Replacing an exponential by a rational function for a Yukawa well in three dimensions

(a) A particle in three dimensions has H = −∇² + V with V = 4/r − 20e^(−r)/r (ħ²/2m = 1). E₀ is its lowest energy with angular momentum ℓ = 1. Enclose E₀ using only rational arithmetic for the lower bound.
(b) As in (a), with V = 4/r − 36e^(−r)/r.

Bounds are rounded outwards (lower ones down, upper ones up). Gaps and percentages come from the rounded numbers as printed.

(a) Writing ψ = rYf(r), with Y a spherical harmonic, makes f a radial function in 5 dimensions, with ∇²f = f″ + 4f′/r and weight r⁴.

For real W(r), integrating ‖f′ + Wf‖² by parts gives H = A†A + U, with A = d/dr + W and U = V + div W − W², where div W = W′ + 4W/r (it is enough to treat f that vanish near r = 0). As A†A ≥ 0, E₀ ≥ inf U, and a number lies under U if the difference can be written with no negative term. Cutting the series of e^r makes the well deeper, so V may be replaced by a rational function under it.

With V ≥ 4/r − 20/(r + r²) and W = (4r + 9)/(2(r + 1)),
  div W − W² = −(16r³ + 40r² − 13r − 72)/(4r(r + 1)²)
  r(r + 1)²(U + 17/4) = r³/4 + 5r²/2 − 9r/2 + 2 = (1/4)r(r − 1)² + 3(r − 19/24)² + 23/192 ≥ 0
so E₀ ≥ −17/4 = −4.25.

With V ≥ 4/r − 20/(r + r² + r³/2) and W = (7r + 8)/(r² + 2r + 2),
  div W − W² = −2(14r³ + 20r² − 27r − 32)/(r(r² + 2r + 2)²)
  (r² + 2r + 2)²(U + 13/6) = 13r⁴/6 + 38r³/3 + 16r²/3 − 92r/3 + 44/3 = r(r − 2/3)²(13r/6 + 140/9) + (226/9)(r − 3/4)² + 7r/81 + 13/24 ≥ 0
so E₀ ≥ −13/6 > −2.17.

Upper bound. With the true V, f = e^(−ar) has ⟨H⟩ = a² + 2a − 10a(2a/(2a + 1))⁴, least near a = 3.36. For a = 7/2, E₀ ≤ 49/4 + 7 − 35(7/8)⁴ = −5187/4096 < −1.26.

So −2.17 ≤ E₀ ≤ −1.26, a gap of 8.2% of the kinetic energy (11.1). Numerically (uncertified) E₀ ≈ −1.339. On the same scale the lower bounds −4.25 and −2.17 miss it by 26% and 7.5%, and the upper by 0.71%.

(b) With V ≥ 4/r − 36/(r + r²) and W = (29r + 41)/(5(r + 1)),
  div W − W² = −(841r³ + 1798r² + 341r − 820)/(25r(r + 1)²)
  r(r + 1)²(U + 37) = 84r³/25 + 152r²/25 − 116r/25 + 4/5 = (r − 1/3)²(84r/25 + 524/75) + (4/3)(r − 2/15)² ≥ 0
so E₀ ≥ −37.

With V ≥ 4/r − 36/(r + r² + r³/2) and W = (23r + 33)/(4(r + 1)),
  div W − W² = −(529r³ + 1150r² + 233r − 528)/(16r(r + 1)²)
  r(r + 1)²(r² + 2r + 2)(U + 545/16) = r⁵ + 9r⁴/4 + 30r³ + 41r²/2 − 15r + 2 = (r − 1/4)²(r³ + 11r²/4 + 501r/16 + 4379/512) + (14045/512)(r − 49/212)² ≥ 0
so E₀ ≥ −545/16 > −34.063.

Upper bound. With the true V, f = e^(−ar) has ⟨H⟩ = a² + 2a − 18a(2a/(2a + 1))⁴, least near a = 7.70. For a = 23/3, E₀ ≤ 529/9 + 46/3 − 138(46/49)⁴ < −33.071.

So −34.063 ≤ E₀ ≤ −33.071, a gap of 1.7% of the kinetic energy (59.3). Numerically (uncertified) E₀ ≈ −33.0875. On the same scale the lower bounds −37.000 and −34.063 miss it by 6.6% and 1.6%, and the upper by 0.028%.